Eight quantum particles joined as a zigzag strip of six triangles: bounds from springs

Eight distinguishable particles of mass 1, except that numbers 3 and 6 have mass 2, move in the three-dimensional continuum at zero total momentum. They are bonded along 12, 13, 23, 24, 34, 35, 45, 46, 56, 57, 67, 68, 78, and H = Σpᵢ²/2mᵢ + Σ_bonds v(r), with ħ = 1. Bound the ground-state energy E for v = −1/r and v = r⁴.

Bounds are rounded outwards (lower ones down, upper ones up), and the constants in their formulas in the safe direction. Percentages come from the printed numbers.

If the kinetic energy is at least Σap², with each p conjugate to its bond, then E is at least the sum of the lowest levels e(a) of ap² + v. The naive split divides each particle's 1/2m equally among its bonds. Any springs kr²/2 on the bonds give a split that wastes nothing: if their ground state has ⟨r²⟩ = (3/2)D on a bond, then a = kD²/2 and p = Σₗ⟨rₗ·r⟩pₗ/⟨r²⟩ (optimized Hall–Post). In the tables D, a and e are rounded down in turn, and sums count each bond of a row. For k = 1 the normal modes' z = ω² solve (2z³ − 20z² + 64z − 65)(2z⁴ − 24z³ + 96z² − 145z + 58) = 0, and are 0.612, 2.15, 2.66, 3.25, 3.40, 4.45, 5.47, so Σω = ΣD ≈ 12.0.
bonds | naive a | D | a
12, 78 | 1/4 + 1/6 = 5/12 | 1.09810 | 0.60291
13, 68 | 1/4 + 1/16 = 5/16 | 0.94855 | 0.44987
23, 67 | 1/6 + 1/16 = 11/48 | 0.83610 | 0.34953
24, 57 | 1/6 + 1/8 = 7/24 | 1.00837 | 0.50840
34, 56 | 1/16 + 1/8 = 3/16 | 0.79281 | 0.31427
35, 46 | 1/16 + 1/8 = 3/16 | 0.84234 | 0.35476
45 | 1/8 + 1/8 = 1/4 | 0.92359 | 0.42650

For v = −1/r, scaling gives e(a) = −0.25/a. The best springs obey k ∝ 1/D^(3/2), solved by iteration (0.07 s) and rounded.
bond | naive e | e at k = 1 | tuned k | D | a | e
12 (×2) | −0.6000 | −0.4147 | 0.39 | 1.6029 | 0.5010 | −0.4991
13 (×2) | −0.8000 | −0.5558 | 0.52 | 1.3240 | 0.4557 | −0.5487
23 (×2) | −1.0910 | −0.7153 | 0.76 | 1.0283 | 0.4018 | −0.6223
24 (×2) | −0.8572 | −0.4918 | 0.57 | 1.2430 | 0.4403 | −0.5678
34 (×2) | −1.3334 | −0.7955 | 1 | 0.8569 | 0.3671 | −0.6811
35 (×2) | −1.3334 | −0.7048 | 0.92 | 0.9049 | 0.3766 | −0.6639
45 | −1.0000 | −0.5862 | 0.78 | 1.0140 | 0.4009 | −0.6236
Summing over bonds gives E ≥ −13.0300 (naive), −7.9420 (k = 1) and −7.7894 (tuned k). Parabolas α + 0.223 kr²/2 that touch v lie above it, so envelope theory gives Σα + (3/2)Σω ≤ −10.3866 + 14.6662 × √0.223, and E ≤ −3.4607. A Gaussian with variances sD has ⟨H⟩ ≤ 3.6666/s − 9.8457/√s, so E ≤ −6.6095 at s = 0.555. Write it as exp(−ρ²/4s). Any function of this hyperradius ρ sees at most −0.69840∇² − 43.484/ρ in 21 dimensions, the operator that reproduces those terms, so E ≤ −6.7685.
Thus −7.7894 ≤ E ≤ −6.7685. Relative to the best upper bound, the three splits fall short by 93%, 17% and 15%, and the envelope misses by 49%. Tuning the springs closes 13% of the gap left at k = 1.

For v = r⁴, scaling gives e(a) ≥ 3.79967 a^(2/3). The best springs obey k ∝ D, solved by iteration (0.07 s) and rounded.
bond | naive e | e at k = 1 | tuned k | D | a | e
12 (×2) | 2.119 | 2.7117 | 1 | 1.12692 | 0.63497 | 2.8070
13 (×2) | 1.749 | 2.2308 | 0.89 | 0.99857 | 0.44372 | 2.2104
23 (×2) | 1.422 | 1.8853 | 0.8 | 0.90115 | 0.32482 | 1.7954
24 (×2) | 1.671 | 2.4203 | 0.95 | 1.06496 | 0.53871 | 2.5156
34 (×2) | 1.244 | 1.7563 | 0.77 | 0.87185 | 0.29264 | 1.6748
35 (×2) | 1.244 | 1.9041 | 0.82 | 0.92312 | 0.34938 | 1.8848
45 | 1.507 | 2.1529 | 0.89 | 0.99828 | 0.44347 | 2.2096
Summing over bonds gives E ≥ 20.405 (naive), 27.9699 (k = 1) and 27.9856 (tuned k). Parabolas α + 3.57 kr²/2 that touch v lie below it, so envelope theory gives Σα + (3/2)Σω ≥ −7.960 + 16.862 × √3.57, and E ≥ 23.899. A Gaussian with variances sD has ⟨H⟩ ≤ 4.2157/s + 189.72 s², so E ≤ 28.340 at s = 0.223. Functions of its hyperradius see at most −0.80300∇² + 0.39280 ρ⁴ in 21 dimensions, so E ≤ 28.258.
Thus 27.9856 ≤ E ≤ 28.258. Relative to the best upper bound, the three splits fall short by 28%, 1.0% and 0.96%, and the envelope misses by 15%. Tuning the springs closes 5% of the gap left at k = 1.